Critical couplings of the finite-range well r⁴(1 − r) in two dimensions, from Birman–Schwinger traces

In the continuum in two dimensions, H = −∇² − g v(r) (ħ = 1, mass ½), with v(r) = r⁴(1 − r) for r < 1 and v = 0 beyond. Bound states with |m| = 1 appear at couplings g₁ < g₂ < …. Bound the first two from the sums Tₙ = Σⱼ gⱼ⁻ⁿ, then repeat for |m| = 2 and for |m| = 3.

Bounds are rounded outwards (lower ones down, upper ones up). Percentages come from the printed numbers.

At zero energy the radial function is r f, with f″ + 3f′/r = −g v f and f(0) = 1. It joins 1/r at r = 1 when the Jost function D(g) = f(1) + f′(1)/2 vanishes. In f = Σ(−g)ⁿfₙ, with f₀ = 1, the step from v fₙ to fₙ₊₁ turns r^p into r^(p+2)/((p + 2)(p + 4)). With D = Σ(−g)ⁿdₙ, so that dₙ₊₁ = ∫₀¹ r v fₙ dr/2:

v f₀ = r⁴ − r⁵
f₁ = r⁶/48 − r⁷/63
d₁ = 1/12 − 1/14 = 1/84 ≈ 0.01190476
v f₁ = r¹⁰/48 − 37r¹¹/1008 + r¹²/63
f₂ = r¹²/8064 − 37r¹³/196560 + r¹⁴/14112
d₂ = 1/1152 − 37/26208 + 1/1764 = 17/733824 ≈ 0.00002316632
d₃ = 1579/87838732800, d₄ ≈ 7.464181×10⁻¹²

Decimals are shown rounded, and later steps use unrounded values. D is the determinant Π(1 − g/gⱼ) of a positive kernel, so T₁ = d₁, T₂ = d₁T₁ − 2d₂, and so on by Newton's identities:

T₂ = 1/7056 − 17/366912 = 5/52416 ≈ 0.00009539072
T₃ = 5/4402944 − 17/61641216 + 1579/29279577600 = 1/1094400 ≈ 9.137427×10⁻⁷
T₄ ≈ 1.08778892×10⁻⁸ − 2.2098517×10⁻⁹ + 2.140015×10⁻¹⁰ − 2.98567×10⁻¹¹ ≈ 8.852182×10⁻⁹

Positivity means Tₙ^(−1/n) < g₁ < Tₙ₋₁/Tₙ. By Bonferroni's inequalities, the first zero of D cut off at order n is a lower bound for odd n and an upper one for even n. A validated node count gives 103.09856 < g₁ < 103.09857, and brackets give each printed bound's relative error, from the middle of that interval.

n | Tₙ^(−1/n) | Tₙ₋₁/Tₙ | zero at order n
1 | 84 (19%) | none | 84 (19%)
2 | 102.38 (0.70%) | 125 (21%) | 105.8 (2.6%)
3 | 103.052 (0.045%) | 104.4 (1.3%) | 102.99 (0.11%)
4 | 103.0949 (0.0036%) | 103.23 (0.13%) | 103.1015 (0.0028%)

Four traces also define a 2×2 Ritz problem, (T₁ − gT₂)(T₃ − gT₄) = (T₂ − gT₃)², or g² − 1919.906g + 187401.2 = 0. Its roots G₁ ≈ 103.1516 and G₂ ≈ 1816.8 give g₁ ≤ 103.152, 2.5 times closer than T₃/T₄, and g₂ ≤ 1817. Taking G₂⁻⁴ ≈ 9.18×10⁻¹⁴ out of T₄ gives g₁ ≥ 103.0952, barely above 103.0949. Taking G₁⁻² ≈ 0.000093983 out of T₂ gives g₂ ≥ 842, which is 12% below the node count's g₂ ≈ 951.67.

For |m| = 2, the divisor is (p + 2)(p + 6) and D = f(1) + f′(1)/4:
v f₀ = r⁴ − r⁵
f₁ = r⁶/60 − r⁷/77
d₁ = 1/24 − 1/28 = 1/168 ≈ 0.005952381
v f₁ = r¹⁰/60 − 137r¹¹/4620 + r¹²/77
f₂ = r¹²/11520 − 137r¹³/1021020 + r¹⁴/19404
d₂ = 1/2880 − 137/240240 + 1/4312 = 179/20180160 ≈ 8.870098×10⁻⁶
d₃ ≈ 5.854387×10⁻⁹, d₄ ≈ 2.166843×10⁻¹²
T₂ = 1/28224 − 179/10090080 = 17/960960 ≈ 0.00001769064
T₃ = 17/161441280 − 179/3390266880 + 384653/21901124044800 = 73/1041868800 ≈ 7.006640×10⁻⁸
T₄ ≈ 4.170619×10⁻¹⁰ − 1.569177×10⁻¹⁰ + 3.484754×10⁻¹¹ − 8.667372×10⁻¹² ≈ 2.863244×10⁻¹⁰
Then g² − 2980.180g + 667494.1 = 0, so 243.104 ≤ g₁ ≤ 243.95 and, from T₂, 1061 ≤ g₂ ≤ 2737.

For |m| = 3, the divisor is (p + 2)(p + 8) and D = f(1) + f′(1)/6:
v f₀ = r⁴ − r⁵
f₁ = r⁶/72 − r⁷/91
d₁ = 1/36 − 1/42 = 1/252 ≈ 0.003968254
v f₁ = r¹⁰/72 − 163r¹¹/6552 + r¹²/91
f₂ = r¹²/15552 − 163r¹³/1618344 + r¹⁴/25480
d₂ = 1/5184 − 163/511056 + 1/7644 = 205/42928704 ≈ 4.775360×10⁻⁶
d₃ ≈ 2.733933×10⁻⁹, d₄ ≈ 9.105442×10⁻¹³
T₂ = 1/63504 − 205/21464352 = 19/3066336 ≈ 6.196320×10⁻⁶
T₃ = 19/772716672 − 205/10818033408 + 2402293/292898254521600 = 1591/114952219200 ≈ 1.384053×10⁻⁸
T₄ ≈ 5.4922751×10⁻¹¹ − 2.9589658×10⁻¹¹ + 1.0848942×10⁻¹¹ − 3.642177×10⁻¹² ≈ 3.253986×10⁻¹¹
Then g² − 4307.731g + 1641832 = 0, so 418.70 ≤ g₁ ≤ 422.6 and, from T₂, 1294 ≤ g₂ ≤ 3886.

In these two cases node counts give g₁ ≈ 243.186 and 419.19, and g₂ ≈ 1264.4 and 1611.3, so g₂/g₁ goes from 9.23 to 5.20 and 3.84. Bargmann's 1/T₁ now falls short of g₁ by 31% and 40%, and T₂^(−1/2) by 2.2% and 4.2%. Since 422.6 < 842, the first |m| = 3 level binds before the second |m| = 1 level.